Ising model on the fcc lattice, with J₁, J₂, J₃, J₅ and J₆

The infinite fcc lattice consists of the integer points (x, y, z) with x + y + z even, with metric R² = x² + y² + z². Each site has a spin σ = ±1, and H = Σ J σᵢσⱼ, counting each pair once, with couplings labelled by symmetry class.

class | R² | example | pairs per site
1 | 2 | (0,0,0) to (1,1,0) | 6
2 | 4 | (0,0,0) to (2,0,0) | 3
3 | 6 | (0,0,0) to (2,1,1) | 12
5 | 10 | (0,0,0) to (3,1,0) | 12
6 | 12 | (0,0,0) to (2,2,2) | 4

Bound the ground-state energy per site, E₀, for (J₁, J₂, J₃, J₅, J₆) = (−4, 1, 1, −1, 1), (−3, 1, 1, 1, 1), (4, −2, 1, −1, 1) and (5, 3, −2, −1, 1).

With spatial averages C = ⟨σᵢσⱼ⟩, the energy per site is E = 6J₁C₁ + 3J₂C₂ + 12J₃C₃ + 12J₅C₅ + 4J₆C₆. An inequality that holds in every state of a small cluster can be averaged over all the cluster's symmetry images. That makes it a linear constraint on these moments in any configuration, periodic or not. Below, a, b, c, … are the values on a cluster's sites, in order, and brackets give the classes of their pairs. Each step adds a constraint that the last optimum violates, and minimizes E again. The steps were picked from a wider search, with the final certificate known.

For (−4, 1, 1, −1, 1), E = −24C₁ + 3C₂ + 12C₃ − 12C₅ + 4C₆. Term by term, E ≥ −55 at the moments (C₁, C₂, C₃, C₅, C₆) = (1, −1, −1, 1, −1).
On the triangle a (0,0,0), b (1,1,0), c (−1,0,1) [ab, ac in class 1; bc in 3], ⟨(b+c−a)²⟩ = 3 − 4C₁ + 2C₃ ≥ 1, as the sum is odd, so L₁ = 1 − 2C₁ + C₃ ≥ 0. It was −2 at the last optimum; now linear programming gives E ≥ −31 at (1, −1, 1, 1, −1).
On the triangle a (0,0,0), b (3,1,0), c (0,2,0) [ac in 2; ab, bc in 5], (a−b+c)² ≥ 1 gives L₂ = 1 + C₂ − 2C₅ ≥ 0. It was −2; now E ≥ −25 at (1, 1, 1, 1, −1).
On (0,0,0), (3,1,0), (1,−1,2) [ac in 3; ab in 5; bc in 6], (b+c−a)² ≥ 1 gives L₃ = 1 − C₃ − C₅ + C₆ ≥ 0. It was −2, but (0, 1, −1, 1, −1) still reaches −25.
On (0,0,0), (3,1,0), (1,0,1) [ac in 1; bc in 3; ab in 5], (b+c−a)² ≥ 1 gives L₄ = 1 − C₁ + C₃ − C₅ ≥ 0. It was −1; now E ≥ −21 at (1/3, −1/3, −1/3, 1/3, −1).
On a (0,0,0), b (1,1,0), c (3,1,0), d (0,2,0), e (2,1,1) [ab, bd, be, ce in 1; ad, bc in 2; ae, de in 3; ac, cd in 5], ⟨(a−b−c+d+e)²⟩ = 5 − 8C₁ + 4C₂ + 4C₃ − 4C₅ ≥ 1, so L₅ = 1 − 2C₁ + C₂ + C₃ − C₅ ≥ 0. It was −2/3; now E ≥ −19 at (1/3, 1/3, −1/3, 1/3, −1).
The certificate is E + 19 = 6L₁ + 3L₃ + 6L₄ + 3L₅ + (1 + C₆), in which no term is negative. From above, a search of periodic cells suggests σ = −1 only where z ≡ 0, 1 mod 4 (4-site cell). Per cell 8 of 24, 4 of 12, 32 of 48, 16 of 48 and 16 of 16 pairs are antiparallel, which matches the optimum, so E₀ = −19.
Relative to the ordering energy (a uniformly random configuration’s energy minus this one’s), 19, the gap went 189%, 63%, 32%, 32%, 11%, 0, and dropping one constraint reopens it to 32% (L₁), 32% (L₃), 32% (L₄) or 11% (L₅). For general couplings the multipliers are 4J₅ − 4J₁ − 2J₂ − 4J₃ on L₁, −2J₁ − J₂ − 8J₃ − 4J₅ on L₃, 2J₁ − 2J₂ + 8J₃ − 8J₅ on L₄, 3J₂ on L₅ and 2J₁ + J₂ + 8J₃ + 4J₅ + 4J₆ on (1 + C₆). Varying J₆ alone, the proof holds for J₆ ≥ 3/4. Below 3/4 the structure is beaten by σ = +1 everywhere, with moments (1, 1, 1, 1, 1).

For (−3, 1, 1, 1, 1), E = −18C₁ + 3C₂ + 12C₃ + 12C₅ + 4C₆. With L₁ to L₅, E ≥ −31 at (0, −1, −1, −1, −1).
On the sites of L₂, (a+b+c)² ≥ 1 gives L₆ = 1 + C₂ + 2C₅ ≥ 0. It was −2; now E ≥ −25 at (0, 1, −1, −1, −1).
On the sites of L₃, (a+b+c)² ≥ 1 gives L₇ = 1 + C₃ + C₅ + C₆ ≥ 0. It was −2; now E ≥ −19 at (1, 1, 1, −1, −1).
On (−2,0,0), (0,0,0), (1,1,0) [bc in 1; ab in 2; ac in 5], (a−b+c)² ≥ 1 gives L₈ = 1 − C₁ − C₂ + C₅ ≥ 0. It was −2; now E ≥ −121/7 at (5/7, −1/7, 3/7, −3/7, −1).
On (0,0,0), (1,1,0), (2,2,2) [ab in 1; bc in 3; ac in 6], (a−b+c)² ≥ 1 gives L₉ = 1 − C₁ − C₃ + C₆ ≥ 0. It was −8/7; now E ≥ −17 at (1/2, 0, 0, −1/2, −1/2).
On a (1,2,−1), b (0,0,0), c (1,1,0), d (3,0,1), e (0,1,1), add these lines, whose means follow the arrows:
  be − (ac + bc + ce) → −2C₁
  ab + ae − cd → C₃
  bd + de → 2C₅
  ad → C₆
Over 2⁵ states the least sum is −2, so L₁₀ = 2 − 2C₁ + C₃ + 2C₅ + C₆ ≥ 0. It was −1/2; now E ≥ −83/5 at (1/5, 1/5, −3/5, −3/5, 1/5).
On a (2,1,−1), b (0,0,0), c (1,1,0), d (0,2,0), e (2,1,1) [ac, bc, cd, ce in 1; ae, bd in 2; ab, ad, be, de in 3], ⟨(a+b−c+d+e)²⟩ = 5 − 8C₁ + 4C₂ + 8C₃ ≥ 1, so L₁₁ = 1 − 2C₁ + C₂ + 2C₃ ≥ 0. It was −2/5; now E ≥ −15 at (1/2, 0, 0, −1/2, 0).
The certificate is E + 15 = L₆ + 2L₈ + 4L₁₀ + 4L₁₁. Take σ = −1 only where x + y − z ≡ 0, 2 mod 8 (4-site cell). Per cell 6 of 24, 6 of 12, 24 of 48, 36 of 48 and 8 of 16 pairs are antiparallel, which matches the optimum, so E₀ = −15.
Relative to the ordering energy, 15, the gap went 107%, 67%, 27%, 15%, 13%, 11%, 0, and dropping one constraint reopens it to 13% (L₆), 13% (L₈), 13% (L₁₀) or 11% (L₁₁). The simpler choice of σ = −1 only where x + y − z ≡ 0 mod 4 (2-site cell, L1₁ order) has moments (0, −1, 0, 0, −1), so the certificate's nonzero terms are L₈ = 2 and L₁₀ = 1, and it lies 2·2 + 4·1 = 8 above the lower bound.

For (4, −2, 1, −1, 1), E = 24C₁ − 6C₂ + 12C₃ − 12C₅ + 4C₆. With L₁ to L₁₁, E ≥ −58 at (−1, 1, −1, 1, −1).
On (0,0,0), (1,1,0), (1,0,1) [all pairs in class 1], (a+b+c)² ≥ 1 gives L₁₂ = 1 + 3C₁ ≥ 0. It was −2; now E ≥ −34 at (−1/3, 1, −2/3, 2/3, −1).
On (1,2,−1), (0,0,0), (2,1,1) [all pairs in class 3], (a+b+c)² ≥ 1 gives L₁₃ = 1 + 3C₃ ≥ 0. It was −1; now E ≥ −94/3 at (−1/3, 1, −1/3, 1, −1/3).
On the sites of L₈, (b+c−a)² ≥ 1 gives L₁₄ = 1 + C₁ − C₂ − C₅ ≥ 0. It was −4/3; now E ≥ −202/9 at (−1/3, 1/9, −1/3, 5/9, −7/9).
On (0,0,0), (3,1,0), (0,1,1) [ac in 1; ab, bc in 5], (a−b+c)² ≥ 1 gives L₁₅ = 1 + C₁ − 2C₅ ≥ 0. It was −4/9; now E ≥ −22 at (−1/3, 1/3, −1/3, 1/3, −1).
On the sites of L₉, (a+b+c)² ≥ 1 gives L₁₆ = 1 + C₁ + C₃ + C₆ ≥ 0. It was −2/3; now E ≥ −58/3 at (−1/3, 1/3, −1/3, 1/3, −1/3).
On a (0,0,0), b (1,1,0), c (1,0,1), d (0,1,1), e (2,2,2) [ab, ac, ad, bc, bd, cd in 1; be, ce, de in 3; ae in 6], ⟨(a+b+c+d+e)²⟩ = 5 + 12C₁ + 6C₃ + 2C₆ ≥ 1, so L₁₇ = 2 + 6C₁ + 3C₃ + C₆ ≥ 0. It was −4/3; now E ≥ −82/5 at (−1/15, 7/15, −1/3, 7/15, −3/5).
On a (0,0,0), b (1,1,0), c (3,1,0), d (1,0,1), e (3,0,1), f (0,1,1), g (2,2,2), add:
  ab + ad + af + bf + ce + df → 6C₁
  −(bc + de) → −2C₂
  bg + dg + fg → 3C₃
  −(ac + ae + cf + ef) → −4C₅
  ag → C₆
Over 2⁷ states the least sum is −4, so L₁₈ = 4 + 6C₁ − 2C₂ + 3C₃ − 4C₅ + C₆ ≥ 0. It was −4/5; now E ≥ −14 at (−1/3, 1/3, −1/3, 1/3, 1).
The certificate is E + 14 = L₁₇ + 3L₁₈. Take σ = −1 only where 3x + z ≡ 0, 1, 3 mod 6 (6-site cell). Per cell 20 of 36, 4 of 18, 48 of 72, 28 of 72 and 16 of 24 pairs are antiparallel, and the moments are (−1/9, 5/9, −1/3, 2/9, −1/3), so E₀ = −14.
Relative to the ordering energy, 14, the gap went 314%, 143%, 124%, 60%, 57%, 38%, 17%, 0, and dropping one constraint reopens it to 9.5% (L₁₇) or 17% (L₁₈). The simpler choice of σ = −1 only where z ≡ 0 mod 3 (3-site cell) has moments (1/9, 5/9, −1/3, 5/9, −1/3), so the certificate's nonzero term is L₁₇ = 4/3, and it lies 4/3 above the lower bound.

For (5, 3, −2, −1, 1), E = 30C₁ + 9C₂ − 24C₃ − 12C₅ + 4C₆. With L₁ to L₁₈, E ≥ −43 at (−1/3, −1, 1, 0, 0).
On (2,0,0), (1,1,0), (0,−1,1) [ab in 1; ac, bc in 3], (a+b−c)² ≥ 1 gives L₁₉ = 1 + C₁ − 2C₃ ≥ 0. It was −4/3; now E ≥ −89/3 at (−1/3, −1, 1/3, 0, −2/3).
On (0,0,0), (2,0,0), (1,2,1) [ab in 2; ac, bc in 3], (a+b−c)² ≥ 1 gives L₂₀ = 1 + C₂ − 2C₃ ≥ 0. It was −2/3; now E ≥ −79/3 at (−1/3, −1/3, 1/3, 1/3, −1/3).
On a (1,−1,0), b (0,0,0), c (2,0,0), d (1,1,0), e (1,0,1) [ab, ac, ae, bd, be, cd, ce, de in 1; ad, bc in 2], ⟨(a+b+c+d+e)²⟩ = 5 + 16C₁ + 4C₂ ≥ 1, so L₂₁ = 1 + 4C₁ + C₂ ≥ 0. It was −2/3; now E ≥ −23 at (−1/5, −1/5, 2/5, 2/5, −1/5).
On a (1,0,−1), b (0,1,−1), c (2,1,−1), d (1,2,−1), e (1,−1,0), f (0,0,0), g (2,0,0), k (−1,1,0), l (0,2,0), m (2,2,0), o (1,0,1), p (0,1,1), r (2,1,1), s (1,2,1), t (1,1,2), add:
  2(ae + bk + ef + eg + eo + fk + kl + kp + ot + pt + rt + st) + ag + bl + cd + cm + dm + rs − (ac + bd + cg + dl + mr + ms) − 2(ab + gr + ls) → 18C₁
  2(ao + bp + fg + fl + os + pr) + ad + bc + cr + ds + gm + lm → 18C₂
  −(al + ar + bg + bs + gs + lr) − 2(ak + ap + be + bo + ce + cf + co + df + dk + dp + ep + er + fr + fs + ft + gp + gt + ko + ks + lo + lt + mo + mp + mt) → −54C₃
  as + br + gl − (ek + et + kt) → 0, in a further class 4, with R² = 8
Over 2¹⁵ states the least sum is −18, so L₂₂ = 1 + C₁ + C₂ − 3C₃ ≥ 0. It was −3/5; now E ≥ −61/3 at (−1/3, 1/3, 1/3, 1/3, −1/3).
On a cluster of 16 sites, optimized weights (not listed), checked on all 2¹⁶ states, give L₂₃ = 19 + 35C₁ + 7C₂ − 29C₃ − 24C₅ + 8C₆ ≥ 0. It was −32/3; now E ≥ −15 at (−1/3, 1/3, 1/3, 1/3, 1).
The certificate is E + 15 = (7/3)L₂₁ + (19/6)L₂₂ + (1/2)L₂₃. Take σ = −1 only where 2x + z ≡ 0, 1 mod 4 (4-site cell, chalcopyrite-like order). Per cell 16 of 24, 4 of 12, 16 of 48, 32 of 48 and 16 of 16 pairs are antiparallel, and the moments are (−1/3, 1/3, 1/3, −1/3, −1), so E₀ = −15.
Relative to the ordering energy, 15, the gap went 187%, 98%, 76%, 53%, 36%, 0, and dropping one constraint reopens it to 16% (L₂₁), 13% (L₂₂) or 36% (L₂₃). The simpler choice of σ = −1 only where x + y − z ≡ 0 mod 4 (2-site cell, L1₁ order) has moments (0, −1, 0, 0, −1), so the certificate's nonzero term is L₂₃ = 4, and it lies (1/2)·4 = 2 above the lower bound.

The searches whose results were kept took 2 s.